Stability against breakup of a biexciton with hole masses 1.5 and 1 and electron masses 10 and 1.5 in a plane

Four point charges move in a continuous plane, with H = Σ pᵢ²/2mᵢ + Σᵢ<ⱼ qᵢqⱼ/rᵢⱼ and ħ = 1. Particles 1 to 4 have charges −1, +1, −1, +1 and masses 10, 1.5, 1.5, 1. E is the bottom of the spectrum, at zero total momentum. Labels such as 12 name groups of particles. Is there a bound state, and by how much?

All bounds are rounded outwards (lower ones down, upper ones up), with T and the required −V rounded up. Percentages come from the printed numbers and, except the first trial function's, are rounded down.

By the HVZ theorem the continuum starts at the lowest breakup into two fragments. A trial energy proves binding only against lower bounds on those. A fragment with no attraction counts as 0, and a pair with attraction −g/r and ν = 1/mᵢ + 1/mⱼ has −2g²/ν. Triples are bounded below by a verified local energy (Barta) or by their pairs. Upper bounds come from Gaussians or from their own breakups. Rounded outwards:
12: g = 1, ν = 23/30, energy [−2.6087, −2.6086]
14: g = 1, ν = 1.1, energy [−1.8182, −1.8181]
23: g = 1, ν = 4/3, energy −1.5
34: g = 1, ν = 5/3, energy −1.2
123: [−2.6326, −2.6225], at least 0.52% below its pair 12
124: [−2.6498, −2.6369], at least 1.0% below its pair 12
134: [−1.8662, −1.8562], at least 2.0% below its pair 14
234: [−1.5616, −1.5511], at least 3.4% below its pair 23

The breakups are:
fragments | their charges | energy
12 + 34 | 0, 0 | [−3.8087, −3.8086]
14 + 23 | 0, 0 | [−3.3182, −3.3181]
124 + 3 | +1, −1 | [−2.6498, −2.6369]
123 + 4 | −1, +1 | [−2.6326, −2.6225]
134 + 2 | −1, +1 | [−1.8662, −1.8562]
234 + 1 | +1, −1 | [−1.5616, −1.5511]
13 + 24 | −2, +2 | 0
The lowest is 12 + 34.

A first trial function is exp(−Σ aᵢⱼrᵢⱼ²), with a₁₂ = 2.7, a₁₄ = 0.0087, a₂₃ = 0.0060, a₃₄ = 0.56 and the rest zero. Its kinetic energy is Σaν ≈ (2.7 × 23/30 + 0.0087 × 1.1 + 0.0060 × 4/3 + 0.56 × 5/3) ≈ 3.02. Each ⟨1/r⟩ is √(2π/Ω), where Ω is the pair's resistance in a network of conductances aᵢⱼ: Ω₁₂ = 0.3699, Ω₁₃ = 68.71, Ω₁₄ = 68.38, Ω₂₃ = 68.78, Ω₂₄ = 68.45, Ω₃₄ = 1.774. The potential energy is −4.121 + 0.3024 − 0.3031 − 0.3022 + 0.3030 − 1.882 ≈ −6.00. The total, about −2.98, is 22% short of −3.8087.

Sums of such Gaussians, with every aᵢⱼ locally optimized as a random search adds terms, under a growing cap on their widths, give in ball arithmetic the upper bounds U. Margins are relative, and rounded down.
Gaussians | U | margin below −3.8087 | seconds
1 | −2.98 | −21.8% | 0.08
3 | −3.60 | −5.48% | 0.3
8 | −3.76 | −1.28% | 0.6
20 | −3.9537 | 3.80% | 1.2
60 | −3.9991 | 4.99% | 3.3
200 | −4.0047 | 5.14% | 13

U first passes −3.8087 with 20 Gaussians. The system is bound, by at least 0.196. A separate splitting of H into triples gives E ≥ −4.845, so the binding energy is at most 1.04.

In the last trial state (⟨1/r⟩ is rounded so as to raise the energy, and ⟨r⟩ is uncertified):
pairs | qᵢqⱼ | ⟨1/r⟩ | ⟨r⟩ | ⟨r⟩ of the pair alone
12 | −1 | 4.4797 | 0.478 | 0.383
13 | +1 | 1.4635 | 1.05 | –
14 | −1 | 2.2601 | 0.955 | 0.550
23 | −1 | 1.9792 | 1.01 | 0.667
24 | +1 | 1.4767 | 1.11 | –
34 | −1 | 2.2305 | 0.867 | 0.833
Its potential energy is thus V ≤ −8.0093, and its kinetic energy is found to be T ≤ 3.3302/m₁ + 2.8756/m₂ + 1.0007/m₃ + 1.0877/m₄. For other masses the same state, best dilated, gives E ≤ −V²/(4T). That proves binding if it's below each breakup whose fragments don't have opposite charges, since a 1/r tail binds any that do. For example:
change | T | E ≤ | those breakups ≥ | verdict
m₁ × 0.8 | 4.0882 | −3.922 | −3.727 (12 + 34) | bound
m₁ × 1.25 | 3.9384 | −4.072 | −3.879 (12 + 34) | bound
m₂ × 0.8 | 4.4842 | −3.576 | −3.343 (12 + 34) | bound
m₂ × 1.25 | 3.6216 | −4.428 | −4.358 (12 + 34) | bound
m₃ × 0.8 | 4.1718 | −3.844 | −3.700 (12 + 34) | bound
m₃ × 1.25 | 3.8715 | −4.142 | −3.914 (12 + 34) | bound
m₄ × 0.8 | 4.2769 | −3.749 | −3.653 (12 + 34) | bound
m₄ × 1.25 | 3.7874 | −4.234 | −3.973 (12 + 34) | bound
At the original masses it's enough that −V ≥ 7.8113 > √(4 × 4.0050 × 3.8087). The repulsions add up to at most 2.941 and can only raise thresholds, so they could all be 6.7% stronger.